Lehmann's bounds on three ³Σu⁺ levels of He₄H₂⁸⁺ (line, R = 1.25 bohr)

Two electrons move in the continuum around fixed nuclei: H(1), He(1), He(2), He(3), He(4) and H(2) lie on a line in that order, with spacing R, where R = 1.25. In atomic units Ĥ = h₁ + h₂ + 1/r₁₂, with h = −∇²/2 − 1/r_H(1) − 2/r_He(1) − 2/r_He(2) − 2/r_He(3) − 2/r_He(4) − 1/r_H(2). Energies omit the nuclear repulsion, 2·2/1.25 + 3·4/1.25 + 2·2/2.5 + 2·4/2.5 + 2·2/3.75 + 4/3.75 + 2·2/5 + 1/6.25 ≈ 20.693. The point group is D∞h, of whose rotations about the z axis only multiples of 45° are used to sort the states. In the sector ³Σu⁺ (transforming like z), the levels are E₀ ≤ E₁ ≤ …, with each multiplet counted once. Enclose the lowest few together.

Energy bounds are rounded outwards (lower ones and ρ down, upper ones up), and certified gaps are rounded up. Heights above E₀ and their percentages come from the printed bounds.

The states of h below −2.33 are counted by the eigenvalues above 1 of its Birman–Schwinger kernel. Expanding that in 1710 Sturmians, with a bound on the rest, shows that eigenvalue number 24 is at most 0.992, so there are only 23: 5×σg + 4×σu + 3×πu + 2×πg + δg + δu. Gaussian orbitals |i⟩ approximate those, and 3×σg + πu + πg + 2×σu more allow for correlation. Bounds on their residuals prove h ≥ Σ eᵢ|i⟩⟨i| − 2.33(1 − P), where P projects on all 32. These are the main ones used below, with their radius about the centre of charge, their mean inverse distance from each kind of centre (which shows where they sit) and their e:

orbital | √⟨r²⟩ | ⟨1/r_H(1)⟩ | ⟨1/r_He(1)⟩ | ⟨1/r_He(2)⟩ | e
1σg | 1.03 | 0.34 | 0.65 | 1.45 | −6.998
1σu | 1.51 | 0.40 | 0.93 | 1.08 | −6.347
2σg | 1.90 | 0.48 | 1.15 | 0.74 | −5.597
2σu | 1.82 | 0.48 | 0.94 | 1.06 | −4.986
3σg | 2.5 | 0.53 | 0.54 | 0.57 | −3.517
3σu | 3.1 | 0.73 | 0.60 | 0.45 | −3.247
4σu | 2.4 | 0.37 | 0.48 | 0.56 | −2.945

Without repulsion a configuration has its bare energy, the sum of its e. A state with an electron outside P is only known to lie above −6.998 − 2.33 = −9.328, a ceiling on every bound from these orbitals. Bazley's projection restores part of the repulsion: by Cauchy–Schwarz, 1/r₁₂ is at least the operator that is (Q r₁₂ Q)⁻¹ on a set Q of configurations and 0 elsewhere, so that replacement lowers every level.

Alone in Q, a configuration is lifted by 1/⟨r₁₂⟩, which is less than its true ⟨1/r₁₂⟩, while the others stay at their bare energies. The lowest few are:

sector | configuration | bare | ⟨r₁₂⟩ | bare + 1/⟨r₁₂⟩ | ⟨1/r₁₂⟩
³Σu⁺ | 1σg 1σu | −6.998 − 6.347 = −13.345 | 2.061 | −12.86 | 0.565
³Σu⁺ | 1σg 2σu | −6.998 − 4.986 = −11.984 | 1.901 | −11.46 | 0.640
³Σu⁺ | 1σu 2σg | −6.347 − 5.597 = −11.944 | 2.635 | −11.56 | 0.506
³Σu⁺ | 2σg 2σu | −5.597 − 4.986 = −10.583 | 3.050 | −10.26 | 0.433
³Σu⁺ | 1σg 3σu | −6.998 − 3.247 = −10.245 | 3.038 | −9.92 | 0.404
³Σu⁺ | 1σg 4σu | −6.998 − 2.945 = −9.943 | 2.447 | −9.53 | 0.479
³Σu⁺ | 1σu 3σg | −6.347 − 3.517 = −9.864 | 2.668 | −9.49 | 0.468

That projection supplies a ρ ≤ Eₙ. Take the lowest n Ritz functions ψ of K correlated Gaussians, with upper bounds λ and residuals r = (Ĥ − λ)ψ. If their matrix of (Ĥ − x)(Ĥ − ρ) has k negative eigenvalues, then at least k levels lie between x and ρ, so Eₙ₋ₖ > x. That is Lehmann's bound. Even with half its kinetic energy, h is certified to stay above −10.8. So with T the electrons' kinetic energy and any s > 0, Ĥ + c ≥ (T + s)/2 for c = 21.6 + s/2. Dividing the product by Ĥ + c gives a weighted bound, in which (ρ + c)μ takes the place of ‖r‖² when x is near λ, for a certified μ ≥ 2⟨r|(T + s)⁻¹|r⟩. For comparison, "one by one" estimates the gap from applying that to single functions from the top down, each taking as its ρ the better of the result for the level above and Bazley's bound on it.

³Σu⁺ has 8·6 (σg⊗σu) + 4·3 (πu⊗πg) + 1·1 (δg⊗δu) = 61 configurations. With Q made from the lowest orbitals:

orbitals | size of Q | E₀ ≥ | E₁ ≥ | E₂ ≥ | E₃ ≥
2 | 1 | −12.860 | −11.984 | −11.944 | −10.583
3 | 2 | −12.836 | −11.984 | −11.526 | −10.583
4 | 4 | −12.824 | −11.525 | −11.380 | −10.245
8 | 5 | −12.823 | −11.525 | −11.380 | −10.245
11 | 13 | −12.820 | −11.511 | −11.362 | −10.177
23 | 27 | −12.819 | −11.508 | −11.356 | −10.170
27 | 37 | −12.815 | −11.499 | −11.352 | −10.157
32 | 61 | −12.814 | −11.495 | −11.340 | −10.153

Take n = 3, ρ = −10.153, s = 5 and c = 24.1. In brackets is each Ritz value's gap to its weighted lower bound, with both rounded outwards:

K | λ₀ | λ₁ | λ₂ | seconds
6 | −12.549 (3.816) | −11.249 (3.182) | −10.925 (2.840) | 0.5
12 | −12.741 (0.988) | −11.402 (1.711) | −11.182 (1.352) | 0.9
24 | −12.785 (0.173) | −11.453 (0.604) | −11.273 (0.606) | 2.3
48 | −12.797 (0.041) | −11.472 (0.117) | −11.307 (0.161) | 6.6
96 | −12.8004 (0.0070) | −11.477 (0.021) | −11.312 (0.029) | 21
192 | −12.80095 (0.00071) | −11.4777 (0.0024) | −11.3137 (0.0034) | 76

At K = 192, the certified gaps compare with the estimates from the matrix's diagonal alone:

level | ‖r‖²/(ρ − λ) | unweighted gap | μ(ρ + c)/(ρ − λ) | weighted gap | one by one
E₀ | 0.575/2.64795 ≈ 0.22 | 0.23 | 0.000132·13.947/2.64795 ≈ 0.00070 | 0.00071 | 0.0013
E₁ | 0.596/1.3247 ≈ 0.45 | 0.48 | 0.000218·13.947/1.3247 ≈ 0.0023 | 0.0024 | 0.017
E₂ | 0.680/1.1607 ≈ 0.59 | 0.57 | 0.000270·13.947/1.1607 ≈ 0.0032 | 0.0034 | 0.0032

level | leading configurations (uncertified) | best enclosure | height above E₀
E₀ | 1σg 1σu 98% | [−12.80166, −12.80095] | —
E₁ | 1σu 2σg 76%, 1σg 2σu 20% | [−11.4801, −11.4777] | [1.32085, 1.32396] (±0.12%)
E₂ | 1σg 2σu 78%, 1σu 2σg 20% | [−11.3171, −11.3137] | [1.48385, 1.48796] (±0.14%)